The saturation field of a spin-½ Heisenberg strip with two sites, three triangles and one pentagon per cell

Each cell n ∈ ℤ has spins aₙ and bₙ of length ½ (ħ = 1), and

H = H₀ − h Sᶻ_total, with H₀ = Σₙ [0.25 (aₙ·bₙ + aₙ·bₙ₊₁ + bₙ·aₙ₊₁) + aₙ·aₙ₊₁ + bₙ·bₙ₊₂].

Bracket h_sat, the least h at which the polarized state is a ground state.

Upper bounds are rounded up.

The polarized state has ⟨H₀⟩ = 3 × 0.25 × 1/4 + 2 × 1/4 = 0.6875 per cell. A magnon (one spin lowered by a step) of momentum k costs an eigenvalue of h + T, where the Hermitian matrix T has

T_aa = −1.375 + cos k, T_bb = −1.375 + cos 2k, T_ab = 0.125 + 0.25 cos k.

With u = cos k, det(h + T) = h² + 2u²h + uh − 3.75h + 2u³ − 2.8125u² − 2.4375u + 3.25. This is h(h − 0.75) at k = 0 and h² − 2.75h + 0.875 at k = π. Over all k, the largest root in h occurs at k ≈ 0.496π. Below it a magnon lowers the energy, so h_sat ≥ h₁ ≈ 2.390655.

For each spin let ν = ½ − Sᶻ and β = S⁺. Then, summing the quadratic form over sites, H = const + β†(h + T)β + V, with

V = Σₙ [0.25 [ν(aₙ)ν(bₙ) + ν(aₙ)ν(bₙ₊₁) + ν(bₙ)ν(aₙ₊₁)] + ν(aₙ)ν(aₙ₊₁) + ν(bₙ)ν(bₙ₊₂)].

Every part is nonnegative at h₁, so h_sat = h₁ exactly.

For comparison, H is the sum of the translates of

K = (1/8) (a₂·b₂ + a₃·b₃ + b₁·a₂ + b₂·a₃) + a₂·a₃ + (1/4) a₂·b₃ + b₁·b₃ − h[(1/2) (aᶻ₂ + aᶻ₃) + (1/3) (bᶻ₁ + bᶻ₂ + bᶻ₃)],

whose polarized state lies below all its states with 1, 2, 3 and 4 magnons beyond h ≈ 3.397, 2.625, 1.875 and 0.797 respectively (no larger number needs more than the highest of these), so h_sat ≤ 3.397. Adding to K the best terms that cancel between translates gives 2.39066.

With coupling g on aₙ·aₙ₊₁ + bₙ·bₙ₊₂, the cluster b₁…b₄ confirms each h₁ as h_sat to 0.00001:

g | h₁ | reached at
−1 | 0.75 | k = 0
0.25 | 0.9392 | k ≈ 0.442π
0.5 | 1.4065 | k ≈ 0.485π
1.5 | 3.3854 | k ≈ 0.498π
2 | 4.3828 | k ≈ 0.499π
3 | 6.3802 | k ≈ 0.500π